The minimal polynomial of an Ising model with transverse fields on some sites on an open chain of three sites

Each site has a spin ½ with Pauli matrices X, Y, Z, and a string is a product of these. Without writing a matrix, find the lowest eigenvalue E₀ of
  (a) H = −Z₁Z₂ − Z₂Z₃ − 4X₂ − 2X₃
  (b) H = −3Z₁Z₂ − 2Z₂Z₃ − 3X₂ − 4X₃
  (c) H = −Z₁Z₂ − Z₂Z₃ − X₂ − X₃
  (d) H = −3Z₁Z₂ + Z₂Z₃ − 4X₃

Bounds are rounded outwards (lower ones down, upper ones up). Percentages come from the rounded numbers as printed, and are rounded up.

(a) In H², only commuting pairs leave cross terms:
  2(−Z₁Z₂)(−Z₂Z₃) = 2Z₁Z₃
  2(−Z₁Z₂)(−2X₃) = 4Z₁Z₂X₃
  2(−4X₂)(−2X₃) = 16X₂X₃
Multiplying on,
  H² = 22 + 2Z₁Z₃ + 4Z₁Z₂X₃ + 16X₂X₃
  H³ = −32Z₁Z₂ − 24Z₂Z₃ − 120X₂ − 112X₃ − 8Z₁X₂Z₃ + 16Y₂Y₃
  H⁴ = 760 + 88Z₁Z₃ + 176Z₁Z₂X₃ + 704X₂X₃

Try H⁴ = a + bH + cH² + dH³. Four of the coefficients require
  Z₁Z₃: 2c = 88
  Z₁X₂Z₃: −8d = 0
  constant: a + 22c = 760
  Z₁Z₂: −b − 32d = 0
The only solution is a = −208, b = 0, c = 44, d = 0, and it fits every string. No lower degree works, so the eigenvalues are exactly the roots of x⁴ − 44x² + 208. The largest x² is 22 + 2√69 ≈ 38.6132, so E₀ = −√(22 + 2√69).

For comparison, take the state (unnormalized, with Z = 1 on ↑):
  3|↑↑↑⟩ + 2|↑↑↓⟩ + 2|↑↓↑⟩ + 2|↑↓↓⟩ on sites 1, 2 and 3, with ⟨X₂⟩ = ⟨X₃⟩ = 20/21, ⟨Z₁Z₂⟩ = ⟨Z₂Z₃⟩ = 5/21
This gives ⟨H⟩ = −5/21 − 5/21 − 4·(20/21) − 2·(20/21) = −130/21 ≤ −6.1904. So −6.214 ≤ E₀ ≤ −6.2139, and that state misses at most 0.38% of E₀.

(b) The cross terms are
  2(−3Z₁Z₂)(−2Z₂Z₃) = 12Z₁Z₃
  2(−3Z₁Z₂)(−4X₃) = 24Z₁Z₂X₃
  2(−3X₂)(−4X₃) = 24X₂X₃
Multiplying on,
  H² = 38 + 12Z₁Z₃ + 24Z₁Z₂X₃ + 24X₂X₃
  H³ = −234Z₁Z₂ − 112Z₂Z₃ − 210X₂ − 296X₃ − 36Z₁X₂Z₃ + 48Y₂Y₃
  H⁴ = 2740 + 912Z₁Z₃ + 1824Z₁Z₂X₃ + 1824X₂X₃

Try H⁴ = a + bH + cH² + dH³. Four of the coefficients require
  Z₁Z₃: 12c = 912
  Z₁X₂Z₃: −36d = 0
  constant: a + 38c = 2740
  Z₁Z₂: −3b − 234d = 0
The only solution is a = −148, b = 0, c = 76, d = 0, which fits every string and gives x⁴ − 76x² + 148 = (x² − 74)(x² − 2). The factor x² − 74 first vanishes at −√74 ≈ −8.60 and x² − 2 first vanishes at −√2 ≈ −1.41. The lowest root is −√74 ≈ −8.6023.

Dividing out that root leaves q(x) = x³ − √74 x² − 2x + 2√74, with q(E₀) = −144√74, and the projector on the lowest level is
  q(H)/q(E₀) = (1/4)[1 + (19√74/222)Z₁Z₂ + (3√74/74)Z₂Z₃ + (17√74/222)X₂ + (4√74/37)X₃ + (1/3)Z₁Z₃ + (2/3)Z₁Z₂X₃ + (2/3)X₂X₃ + (√74/74)Z₁X₂Z₃ − (2√74/111)Y₂Y₃].
Its trace is 8·(1/4) = 2, the number of ground states, and each coefficient in the bracket is that string's mean over them. As a check, ⟨H⟩ = −3·(19√74/222) − 2·(3√74/74) − 3·(17√74/222) − 4·(4√74/37) = −√74.

(c) The cross terms are
  2(−Z₁Z₂)(−Z₂Z₃) = 2Z₁Z₃
  2(−Z₁Z₂)(−X₃) = 2Z₁Z₂X₃
  2(−X₂)(−X₃) = 2X₂X₃
Multiplying on,
  H² = 4 + 2Z₁Z₃ + 2Z₁Z₂X₃ + 2X₂X₃
  H³ = −8Z₁Z₂ − 6Z₂Z₃ − 6X₂ − 8X₃ − 2Z₁X₂Z₃ + 2Y₂Y₃
  H⁴ = 28 + 16Z₁Z₃ + 16Z₁Z₂X₃ + 16X₂X₃

Try H⁴ = a + bH + cH² + dH³. Four of the coefficients require
  Z₁Z₃: 2c = 16
  Z₁X₂Z₃: −2d = 0
  constant: a + 4c = 28
  Z₁Z₂: −b − 8d = 0
The only solution is a = −4, b = 0, c = 8, d = 0, which fits every string and gives x⁴ − 8x² + 4 = (x² − 2x − 2)(x² + 2x − 2). The factor x² + 2x − 2 first vanishes at −1 − √3 ≈ −2.73 and x² − 2x − 2 first vanishes at 1 − √3 ≈ −0.73. The lowest root is −1 − √3 ≈ −2.7321.

Now q(x) = x³ + (−1 − √3)x² + (−4 + 2√3)x − 2 + 2√3, with q(E₀) = −24 − 8√3, and
  q(H)/q(E₀) = (1/4)[1 + (1/2 + √3/6)Z₁Z₂ + (√3/3)Z₂Z₃ + (√3/3)X₂ + (1/2 + √3/6)X₃ + (√3/3)Z₁Z₃ + (√3/3)Z₁Z₂X₃ + (√3/3)X₂X₃ + (1/2 − √3/6)Z₁X₂Z₃ + (−1/2 + √3/6)Y₂Y₃].
Its trace is 8·(1/4) = 2. As a check, ⟨H⟩ = −1/2 − √3/6 − √3/3 − √3/3 − 1/2 − √3/6 = −1 − √3.

(d) The cross terms are
  2(−3Z₁Z₂)(Z₂Z₃) = −6Z₁Z₃
  2(−3Z₁Z₂)(−4X₃) = 24Z₁Z₂X₃
Multiplying on,
  H² = 26 − 6Z₁Z₃ + 24Z₁Z₂X₃
  H³ = −180Z₁Z₂ + 44Z₂Z₃ − 176X₃
  H⁴ = 1288 − 312Z₁Z₃ + 1248Z₁Z₂X₃

Try H⁴ = a + bH + cH² + dH³. Four of the coefficients require
  Z₁Z₃: −6c = −312
  constant: a + 26c = 1288
  Z₁Z₂: −3b − 180d = 0
  Z₂Z₃: b + 44d = 0
The only solution is a = −64, b = 0, c = 52, d = 0, which fits every string and gives x⁴ − 52x² + 64 = (x² − 6x − 8)(x² + 6x − 8). The factor x² + 6x − 8 first vanishes at −3 − √17 ≈ −7.12 and x² − 6x − 8 first vanishes at 3 − √17 ≈ −1.12. The lowest root is −3 − √17 ≈ −7.1231.

Now q(x) = x³ + (−3 − √17)x² + (−26 + 6√17)x − 24 + 8√17, with q(E₀) = −408 − 72√17, and
  q(H)/q(E₀) = (1/4)[1 + Z₁Z₂ − (√17/17)Z₂Z₃ + (4√17/17)X₃ − (√17/17)Z₁Z₃ + (4√17/17)Z₁Z₂X₃].
Its trace is 8·(1/4) = 2. As a check, ⟨H⟩ = −3 − √17/17 − 4·(4√17/17) = −3 − √17.